A one-dimensional cluster A₃B₃ with contact forces

The real line holds three bosons A of mass 2 and three bosons B of mass 1. H = Σpᵢ²/2mᵢ + Σgᵢⱼδ(xᵢ − xⱼ) over 15 pairs (ħ = 1), where g(AA) = 0, g(AB) = −3 and g(BB) = 1. Is A₃B₃ stable, and where is the bottom E of its spectrum?

Decimal bounds, including those on the margin of stability, are rounded outwards (lower ones down, upper ones up). Percentages come from the printed bounds.

A pair of reduced mass μ has the cusp exp(−κ|x|), with κ = −μg: κ(AA) = 0 × 1 = 0, κ(AB) = 3 × 2/3 = 2 and κ(BB) = −1 × 1/2 = −1/2. So AB is bound at −½ × 2 × 3 = −3.

Hall–Post: the internal kinetic energy is the sum of the pairs' relative ones with weights (mᵢ + mⱼ)/9, and each weight divides that pair's energy. Dropping the BB repulsion leaves E ≥ −9 × 3/(1/3) = −81.

Barta: E is at least the least Hψ/ψ of any positive ψ. The product ψ of the 15 cusps cancels every δ, and decays in each gap at the rate a = Σκ of the pairs spanning it. With vᵢ = −∂ᵢ ln ψ/mᵢ, the ten orderings up to reflection have
ordering | a | v | Hψ/ψ = −Σ½mv² | probability, rounded to sum to 1
AAABBB | 6, 12, 18, 11, 5 | −3, −3, −3, 7, 6, 5 | −82 | 0.0263
AABABB | 6, 12, 9, 11, 5 | −3, −3, 3, −1, 6, 5 | −54 | 0.0526
AABBAB | 6, 12, 9, 7, 5 | −3, −3, 3, 2, 1, 5 | −38 | 0.0826
AABBBA | 6, 12, 9, 7, 6 | −3, −3, 3, 2, 1, 3 | −34 | 0.0688
ABAABB | 6, 7, 9, 11, 5 | −3, −1, −1, −1, 6, 5 | −42 | 0.0901
ABABAB | 6, 7, 9, 7, 5 | −3, −1, −1, 2, 1, 5 | −26 | 0.1417
ABABBA | 6, 7, 9, 7, 6 | −3, −1, −1, 2, 1, 3 | −22 | 0.1180
ABBAAB | 6, 7, 9, 7, 5 | −3, −1, −2, 1, 1, 5 | −26 | 0.1417
BAAABB | 5, 7, 9, 11, 5 | −5, −1, −1, −1, 6, 5 | −46 | 0.1082
BAABAB | 5, 7, 9, 7, 5 | −5, −1, −1, 2, 1, 5 | −30 | 0.1700
The least value, in AAABBB, proves E ≥ −82. The probabilities go as 1/Πa, and averaging with their unrounded values gives E ≤ −239726/6989 ≤ −34.3004.

The v need not be a gradient. Squaring ∂ᵢ + mᵢvᵢ proves E ≥ −max Σ½mv² whenever the separation speeds of two neighbours, before and after their exchange, add up to at least −2g: 0 for AA, 6 for AB and −2 for BB. The optimum rounds to this, with v reversed and negated in mirror images.
ordering | v | Σ½mv²
AAABBB | −1.99, −1.99, −1.99, 4.97, 3.97, 2.97 | 36.52165
AABABB | −2.76, −2.76, 1.34, 0.38, 4.97, 3.97 | 36.5083
AABBAB | −2.99, −2.99, 1.83, 0.83, 2.24, 4.82 | 36.5329
AABBBA | −2.98, −2.98, 2.42, 1.42, 0.42, 3.84 | 36.531
ABAABB | −3.51, −1.99, −0.09, −0.09, 5.18, 4.18 | 36.46875
ABABAB | −3.86, −1.9, −0.72, 1.46, 2.19, 5.2 | 36.6049
ABABBA | −3.92, −1.54, −0.94, 2.06, 1.06, 4.05 | 36.5219
ABBAAB | −3.88, −1.28, −2.28, 1.54, 1.54, 5.16 | 36.5288
BAAABB | −5.17, −0.69, −0.69, −0.69, 5.14, 4.14 | 36.57235
BAABAB | −5.36, −1.32, −1.32, 1.68, 1.85, 5.25 | 36.46455
In BAABAB, for instance, BA has 4.04 + 1.96 = 6 with ABABAB, AA has 2 × 0 = 0, AB has 3 + 3 = 6 with BABAAB, BA has 0.17 + 5.83 = 6 with BAAABB and AB has 3.4 + 2.6 = 6 with BAABBA. Hence E ≥ −36.6049.

For an upper bound, let the rate in a gap depend freely on the two groups that it separates: a = 6.8 for A–A₂B₃, 4.9 for B–A₃B₂, 11.9 for A₂–AB₃, 8.1 for AB–A₂B₂, 10.1 for B₂–A₃B, 15.5 for A₃–B₃ and 9.8 for A₂B–AB₂.
ordering | probability | v | Σ½mv² | contacts Σga
AAABBB | 0.0427 | −3.4, −2.55, −1.8, 5.4, 5.2, 4.9 | 61.41 | −46.5 + 10.1 + 4.9 = −31.5
AABABB | 0.0675 | −3.4, −2.55, 2.1, −0.15, 5.2, 4.9 | 45.82 | −35.7 − 29.4 − 30.3 + 4.9 = −90.5
AABBAB | 0.0842 | −3.4, −2.55, 2.1, 1.7, 1.6, 4.9 | 36.28 | −35.7 + 9.8 − 24.3 − 14.7 = −64.9
AABBBA | 0.0607 | −3.4, −2.55, 2.1, 1.7, 1.3, 3.4 | 34.12 | −35.7 + 9.8 + 8.1 − 20.4 = −38.2
ABAABB | 0.0992 | −3.4, −1.3, −0.85, −0.15, 5.2, 4.9 | 38.68 | −20.4 − 24.3 − 30.3 + 4.9 = −70.1
ABABAB | 0.1237 | −3.4, −1.3, −0.85, 1.7, 1.6, 4.9 | 29.14 | −20.4 − 24.3 − 29.4 − 24.3 − 14.7 = −113.1
ABABBA | 0.0891 | −3.4, −1.3, −0.85, 1.7, 1.3, 3.4 | 26.98 | −20.4 − 24.3 − 29.4 + 8.1 − 20.4 = −86.4
ABBAAB | 0.1237 | −3.4, −1.3, −1.7, 0.85, 1.6, 4.9 | 29.14 | −20.4 + 8.1 − 29.4 − 14.7 = −56.4
BAAABB | 0.1376 | −4.9, −1.6, −0.85, −0.15, 5.2, 4.9 | 40.84 | −14.7 − 30.3 + 4.9 = −40.1
BAABAB | 0.1716 | −4.9, −1.6, −0.85, 1.7, 1.6, 4.9 | 31.30 | −14.7 − 29.4 − 24.3 − 14.7 = −83.1
The unrounded entries give E ≤ −35.3564, and sums of 3, 8 and 24 such functions, which lack in–out correlation between identical particles, give −35.4440, −35.5608 and −35.6050 (1.3 s).

Against E ≤ −35.6050, relative gaps are 127% for Hall–Post, 130% for Barta and 2.6% for the unrounded v, whose bound is −36.5246 (40 ms). Dropping the BB repulsion lowers that to −42.750. Uncertified, the optimum's multipliers (and the trial state) give probability 0.155 (0.170) to BAABAB, 0.150 (0.134) to BAAABB and 0.105 (0.122) to ABBAAB, the trial state's three likeliest orderings, while ⟨δ⟩ is 2.50 (2.65) for AA, 2.91 (2.85) for AB and 1.86 (1.92) for BB.

The same bound on the fragments gives thresholds of at least −24.0092 for B + A₃B₂, at least −19.8796 for A + A₂B₃, at least −16.7399 for AB + A₂B₂, at least −12.2127 for A₂B + AB₂, at least −11.2589 for B₂ + A₃B, at least −7.1147 for A₂ + AB₃ and 0 for A₃ + B₃. So A₃B₃ is stable, by at least 11.5958, or about 33% of |E|.